Positive kernels for the spin-½ chain with XX couplings 2/(r² + 1) and short-range XX bonds

Each site n ∈ ℤ has a spin Sₙ of length ½ (ħ = 1), and

H = Σₙ Σᵣ J(r) (SˣₙSˣₙ₊ᵣ + SʸₙSʸₙ₊ᵣ) + Σₙ [0.5 (SˣₙSˣₙ₊₁ + SʸₙSʸₙ₊₁)],

with J(r) = 2/(r² + 1) for every r ≥ 1. Bound the ground-state energy per site, e, with no cut-off on the range.

Bounds are rounded outwards (lower ones down, upper ones up), and each term of a lower bound, such as the self-energy, is rounded down. Gaps and percentages come from the printed numbers.

For a block of ℓ adjacent spins with total spin T, let Q(ℓ) = (Tˣ)² + (Tʸ)² ≥ 0. Summed over positions, it holds each pair at distance r < ℓ with weight 2(ℓ − r), and each [(Sˣₙ)² + (Sʸₙ)²] with weight ℓ. Since J = 1, 2/5, 1/5, 2/17, 1/13, 2/37, … is convex, the numbers a(ℓ) = [J(ℓ − 1) − 2J(ℓ) + J(ℓ + 1)]/2 are positive: a(4) = 23/1105, a(5) = 73/8177, a(6) ≈ 0.00441, a(7) ≈ 0.00241, …. Per site, the sum of a(ℓ)Q(ℓ) over ℓ ≥ 4 is ½G(0) [(Sˣₙ)² + (Sʸₙ)²] + Σᵣ G(r) [SˣₙSˣₙ₊ᵣ + SʸₙSʸₙ₊ᵣ], where G equals J for r ≥ 3 and continues inwards along a straight line, G(2) = 24/85, G(1) = 31/85 and G(0) = 38/85. G is called a positive kernel because this operator is nonnegative. Odd blocks have half-integer spin and Q ≥ 1/2, so it is even at least (1/2)[a(5) + a(7) + …] ≥ 0.0066.

Taking that operator out of H leaves J − G = 54/85 at r = 1 and 2/17 at r = 2, the short-range terms, and the self-energy −(19/85) [(Sˣₙ)² + (Sʸₙ)²] = −19/170. Apart from that constant, this is the sum of the translates of

K = (193/340) (Sˣ₁Sˣ₂ + Sʸ₁Sʸ₂ + Sˣ₂Sˣ₃ + Sʸ₂Sʸ₃) + (2/17) (Sˣ₁Sˣ₃ + Sʸ₁Sʸ₃),

and so at least K's lowest level per site. The sectors of K begin at −0.3731 for total Sᶻ = ±½ (3 states) and 0 for ±3/2 (1). So e ≥ −0.3731 − 0.1118 + 0.0066 = −0.4783.

A matrix-product state of bond dimension 24, with blocks of over 49 spins bounded piecewise by Cauchy–Schwarz, gives e ≤ −0.424. It has ⟨Q(4)⟩ = 0.51, ⟨Q(5)⟩ = 0.66, ⟨Q(6)⟩ = 0.61, ⟨Q(7)⟩ = 0.73 and ⟨Q(12)⟩ = 0.87. Its Σ a(ℓ)[⟨Q(ℓ)⟩ − min Q(ℓ)] over 4 ≤ ℓ ≤ 49 is 0.018, which is 33% of the gap from −0.424 down to −0.4783.

Using only blocks with ℓ ≥ 6 gives G(0), …, G(4) ≈ 0.1913, 0.1684, 0.1455, 0.1227, 0.09979, so J − G ≈ 0.8316, 0.2545, 0.0773, 0.0179. Sharing each remaining term unevenly among its copies on five spins gives

K = 0.25 (Sˣ₁Sˣ₂ + Sʸ₁Sʸ₂) + 0.4158 (Sˣ₂Sˣ₃ + Sʸ₂Sʸ₃) + 0.4158 (Sˣ₃Sˣ₄ + Sʸ₃Sʸ₄) + 0.25 (Sˣ₄Sˣ₅ + Sʸ₄Sʸ₅) + 0.1 (Sˣ₁Sˣ₃ + Sʸ₁Sʸ₃) + 0.0545 (Sˣ₂Sˣ₄ + Sʸ₂Sʸ₄) + 0.1 (Sˣ₃Sˣ₅ + Sʸ₃Sʸ₅) + 0.03865 (Sˣ₁Sˣ₄ + Sʸ₁Sʸ₄) + 0.03865 (Sˣ₂Sˣ₅ + Sʸ₂Sʸ₅) + 0.0179 (Sˣ₁Sˣ₅ + Sʸ₁Sʸ₅).

The sectors of K begin at −0.40344 for total Sᶻ = ±½, −0.290 for ±3/2 and 0 for ±5/2. So e ≥ −0.4035 − 0.0479 (self-energy) + 0.0021 (odd blocks) − 0.0001 (rounding of the couplings) = −0.4494.

Below, couplings that fit in a cluster are bounded by minimizing over density matrices with equal left and right marginals. The longer ones are each set to their least value, −0.5 J(r), or absorbed in a kernel that equals J at those distances. It is the straight line, or an optimized one that may hold any squares of weighted sums of 25 adjacent spins and reweight the odd blocks. A gap is the distance to −0.424 as a fraction of |e| ≈ 0.424.

spins | ΣJ beyond the cluster | bond by bond | gap | straight line | gap | optimized | gap | its time
3 | 0.75 | −0.817 | 93% | −0.4783 | 13% | −0.476 | 12% | 0.09 s
4 | 0.55 | −0.786 | 85% | −0.477 | 13% | −0.476 | 12% | 0.1 s
5 | 0.44 | −0.655 | 54% | −0.4492 | 5.9% | −0.448 | 5.7% | 0.1 s
6 | 0.36 | −0.642 | 51% | −0.449 | 5.9% | −0.448 | 5.7% | 0.2 s
7 | 0.30 | −0.585 | 38% | −0.439 | 3.5% | −0.438 | 3.3% | 0.4 s
8 | 0.26 | −0.578 | 36% | −0.439 | 3.5% | −0.438 | 3.3% | 3 s

Altogether −0.438 ≤ e ≤ −0.424. The lower bound comes from the table's optimized entry for eight spins, by a separate certificate that is not printed. On eight spins the optimized kernel leaves a gap of 0.014, 11 times smaller than the 0.154 from bounding far bonds one by one. The kernels there, and the uncertified means of SˣₙSˣₙ₊ᵣ + SʸₙSʸₙ₊ᵣ, are:

r | J | straight-line G | optimized G | mean with the optimized G | in the trial state
0 | – | 0.082 | 0.081 | – | –
1 | 1.0 | 0.075 | 0.075 | −0.324 | −0.315
2 | 0.40 | 0.069 | 0.070 | 0.181 | 0.169
3 | 0.20 | 0.063 | 0.064 | −0.168 | −0.140
4 | 0.12 | 0.056 | 0.058 | 0.148 | 0.112
5 | 0.077 | 0.050 | 0.052 | −0.168 | −0.100
6 | 0.054 | 0.044 | 0.045 | 0.181 | 0.087
7 | 0.040 | 0.037 | 0.038 | −0.324 | −0.080